Weighted cluster bounds for the Hubbard model on a chain with triangles, four-rings and four sites per cell at n = 1

Spin-½ electrons move on an infinite one-dimensional lattice with sites A, B, C and D in each cell. Each cell's bonds, with the far end's cell offset in brackets, are of four types:
  α: A–B, B–D(1)
  β: A–C, C–D
  γ: B–D, B–A(1)
  δ: D–A(1)
Coordination numbers are 4 for A, B and D, and 2 for C.

  H = −Σ_bonds t T_ij + Σ_sites U d_i,

with T_ij = Σ_σ (c†_iσ c_jσ + h.c.), n_i = n_i↑ + n_i↓ and d_i = n_i↑ n_i↓. Here t = 1 and U = 8. There is n = 1 electron per site, and e is the ground-state energy per site. How well do clusters of 2 to 7 sites, and stars, bound e from below?

Bounds are rounded outwards (lower ones down, upper ones up), and levels are rounded down unless marked “about”. Unless stated otherwise, gaps and percentages come from the printed numbers.

Single bonds. Sharing each site's terms equally among its bonds writes H − μ Σ n_i, with μ = 4, as a sum of two-site operators h.
  α, 2 per cell (1 = A, 2 = B): h = −T_12 + 2(d_1 + d_2) − (n_1 + n_2). With N = 0 to 4 electrons the lowest levels are 0, −2, −1 − √5 ≥ −3.2361, −2 and 0.
  β, 2 per cell (1 = A, 2 = C): h = −T_12 + 2 d_1 + 4 d_2 − n_1 − 2 n_2. The levels are 0, −1.5 − 0.5√5 ≥ −2.6181, −4, −1.5 − 0.5√5 ≥ −2.6181 and 0.
  γ, 2 per cell (1 = B, 2 = D): the same h as α.
  δ, 1 per cell (1 = D, 2 = A): the same h as α.
A cell has ⟨Σ n_i⟩ = 4, so e ≥ [2 × (−3.2361) + 2 × (−4) + 2 × (−3.2361) − 3.2361 + 4 × 4]/4 ≥ −2.0452.

Stars. Give each site its own terms, with μ = 4, and half of each of its bonds. Its neighbours then enter through a single orbital 2, with hopping ½√(Σt²).
  A and D: Σt² = 4 × 1², so h = −T_12 + 8 d_1 − 4 n_1, with lowest levels 0, −2 − √5 ≥ −4.2361, −2 − 2√2 ≥ −4.8285, −2 − √5 ≥ −4.2361 and 0 for N = 0 to 4.
  B: Σt² = 4 × 1², so h = −T_12 + 8 d_1 − 4 n_1, with lowest levels 0, −2 − √5 ≥ −4.2361, −2 − 2√2 ≥ −4.8285, −2 − √5 ≥ −4.2361 and 0 for N = 0 to 4.
  C: Σt² = 2 × 1², so h = −√0.5 T_12 + 8 d_1 − 4 n_1, with lowest levels 0, −2 − 1.5√2 ≥ −4.1214, −2 − √6 ≥ −4.4495, −2 − 1.5√2 ≥ −4.1214 and 0 for N = 0 to 4.
So e ≥ [2 × (−4.8285) − 4.8285 − 4.4495 + 4 × 4]/4 ≥ −0.7338.

Upper bounds come from trial states. Uncorrelated sites, filled at random so as to minimize just the on-site terms, have energy 0. A Hartree–Fock state (local spins up to 0.47, a net spin of 0.02 per site) gives e ≤ −0.3581. Matrix-product states of bond dimension 16, 40 and 100 give e ≤ −0.4226, −0.4343 and −0.4357. A gap is the distance from a lower bound to −0.4357, relative to the energy 0.4357 gained over the uncorrelated sites.

Anderson's clusters. Averaging a ground state over the lattice's symmetries keeps its energy and gives equivalent terms equal means. The equivalent sites are A ~ D. So if a cluster operator h has the same total coefficient, for each type of term, as one cell of H − μ Σ n_i, then 4e − 4μ = ⟨h⟩, which is at least the lowest level λ of h over all sectors of particle number and Sᶻ. Each bound has its own best μ, and a cluster's means refer to a mixture of the lowest states of h with the right density. Several clusters (I, II, …) may share h, and then their λ add. In equal sharing, each of them counts once for every symmetric copy that it has per cell. The table gives the lower bound on e when each total is shared equally, and when the shares are optimized. Sites are named by position, so B1 is site B of cell 1.
row | sites | shape | bonds | largest sector | equal weights | optimized | gap | seconds
(a) | B0 D0 A1; A0 B0 C0 | triangle; path | 2γ 1δ; 1α 1β | 9 | −1.0205 | −0.9973 | 129% | 0.1
(b) | A0 B0 C0 D0; B0 C0 D0 A1 | 4-ring; triangle, one dangling site | 1α 2β 1γ; 1β 2γ 1δ | 36 | −1.0538 | −0.8511 | 95% | 0.3
(c) | A0 B0 C0 D0; A0 C0 D0 A1 | 4-ring; path | 1α 2β 1γ; 2β 1δ | 36 | −1.1576 | −1.0576 | 143% | 0.2
(d) | A0 B0 C0 D0 A1 | triangle, 4-ring | 1α 2β 2γ 1δ | 100 | −0.7951 | −0.7692 | 77% | 0.2
(e) | B0 D0 A1 B1 C1 | triangle, two dangling sites | 1α 1β 2γ 1δ | 100 | −0.9147 | −0.6972 | 60% | 0.1
(f) | B0 D0 A1 B1 C1 D1 | triangle, three 4-rings | 2α 2β 3γ 1δ | 400 | −0.6106 | −0.5501 | 26% | 0.5
(g) | B0 D0 A1 B1 C1 D1 A2 | two triangles, three 4-rings | 2α 2β 4γ 2δ | 1225 | −0.6231 | −0.5178 | 19% | 1
With equal weights (b), (c) and (g) each lose to some smaller cluster. Optimized, (f) with 6 sites beats every equal-weight row. At equal size, optimized (e) beats (d) despite having fewer bonds.

Number the sites as listed, from 1. Row (a) has bonds γ 12 13, δ 23 in I and α 12, β 13 in II. Its optimized weights, at μ = 4.84, round to
  h on I = −2(T_12 + T_13)/2 − T_23 + 5.89(d_2 + d_3)/2 + 4.1 d_1 − 3.78(n_2 + n_3)/2 − 2.05 n_1.
  h on II = −2 T_12 − 2 T_13 + 10.11 d_1 + 3.9 d_2 + 8 d_3 − 5.9 n_1 − 2.79 n_2 − 4.84 n_3.
With 0, 1, 2, … electrons the lowest levels are about 0.00, −3.95, −7.11, −7.287, −6.51, −4.45, −1.67 on I; 0.00, −7.96, −13.47, −16.062, −15.15, −11.32, −5.05 on II. The proved minima give e ≥ [−7.2869 − 16.0624 + 4.84 × 4]/4 ≥ −0.9974. A separate certificate, not shown, has less rounded coefficients, and its own minima over all particle numbers give −0.9973.

Row (e) has bonds α 34, β 35, γ 12 13, δ 23. Its optimized weights, at μ = 3.85, round to
  h = −2 T_34 − 2 T_35 − 0.36 T_12 − 1.64 T_13 − T_23 − 0.04 d_2 + 16.04 d_3 + 3.58 d_1 + 4.42 d_4 + 8 d_5 − 0.06 n_2 − 7.64 n_3 − 2.07 n_1 − 1.78 n_4 − 3.85 n_5.
The levels are about 0.00, −9.38, −14.36, −16.70, −18.190, −18.191, −18.194, −16.72, −14.10, −8.82, 1.20. The proved minimum gives e ≥ [−18.1937 + 3.85 × 4]/4 ≥ −0.6985. A separate certificate with less rounded coefficients gives −0.6972.

Row (f) has bonds α 16 34, β 35 56, γ 12 13 46, δ 23. Its optimized weights, at μ = 3.95, round to
  h = −0.66 T_16 − 1.34 T_34 − 1.35 T_35 − 0.65 T_56 − 0.46 T_12 − 1.11 T_13 − 0.43 T_46 − T_23 + 0.13 d_2 + 14.06 d_3 + 1.81 d_6 + 5.08 d_1 + 2.92 d_4 + 8 d_5 − 0.2 n_2 − 7.03 n_3 − 0.67 n_6 − 2.51 n_1 − 1.44 n_4 − 3.95 n_5.
The levels are about 0.00, −8.13, −12.77, −15.45, −16.95, −17.79, −18.002, −17.991, −16.71, −15.06, −12.38, −7.70, 0.40. The proved minimum gives e ≥ [−18.0016 + 3.95 × 4]/4 = −0.5504. A separate certificate with less rounded coefficients gives −0.5501.

Row (g) has bonds α 16 34, β 35 56, γ 12 13 46 47, δ 23 67. In its certificate, at μ = 3.88, h is the sum over rows of the coefficient times the average of the operators.
operators | equal share | mean at equal shares (uncertified) | optimized coefficient, rounded
T_ij on γ bonds, total −2:
  T_12, T_47 | 1/2 | 0.44 | −0.47
  T_13, T_46 | 1/2 | 0.10 | −1.53
d_i on A and D, total 16:
  d_2, d_7 | 1/2 | 0.02 | 0.44
  d_3, d_6 | 1/2 | 0.09 | 15.56
n_i on A and D, total −7.76:
  n_2, n_7 | 1/2 | 0.99 | −0.4
  n_3, n_6 | 1/2 | 1.01 | −7.36
The terms that leave no choice add −2(T_16 + T_34)/2 − 2(T_35 + T_56)/2 − (T_23 + T_67)/2 + 8(d_1 + d_4)/2 + 8 d_5 − 3.88(n_1 + n_4)/2 − 3.88 n_5.
The levels are about 0.00, −5.69, −10.56, −13.31, −15.61, −17.19, −17.45, −17.592, −17.566, −17.48, −15.71, −13.30, −10.20, −5.03, 0.96. The proved minimum gives e ≥ [−17.5917 + 3.88 × 4]/4 ≥ −0.5180. A separate certificate with less rounded coefficients gives −0.5178. Equal weights let ⟨T_12⟩ exceed ⟨T_13⟩ by 0.34, and the optimum brings both to about 0.32.

Reweighting (g) gains 0.1053, or 56% of its gap at equal weights. By the unrounded bounds of separate runs, reweighting only d_i gives 25% of that gain, only T_ij gives 15% and only n_i gives under 1%. Reweighting all but d_i gives 15%, all but T_ij gives 50% and all but n_i gives 51%.

The gap 0.0821 of (g) splits among the terms of H by the difference of their uncertified means:
term | coefficient per site | mean in the bound | in the best trial state | part of the gap
T_ij on α bonds | −0.5 | 0.83668 | 0.48001 | 0.178
T_ij on β bonds | −0.5 | 0.46773 | 0.55638 | −0.044
T_ij on γ bonds | −0.5 | 0.32251 | 0.40907 | −0.043
T_ij on δ bonds | −0.25 | 0.46407 | 0.24951 | 0.054
d_i on A and D | 4 | 0.06142 | 0.04677 | −0.059
d_i on B | 2 | 0.05495 | 0.04790 | −0.014
d_i on C | 2 | 0.02807 | 0.03325 | 0.010

Result: −0.5178 ≤ e ≤ −0.4357, a gap of 19%. The lower bound comes from the separate certificate for row (g). The best mean-field energy found, −0.3581, is too high by 0.0776 to 0.1597.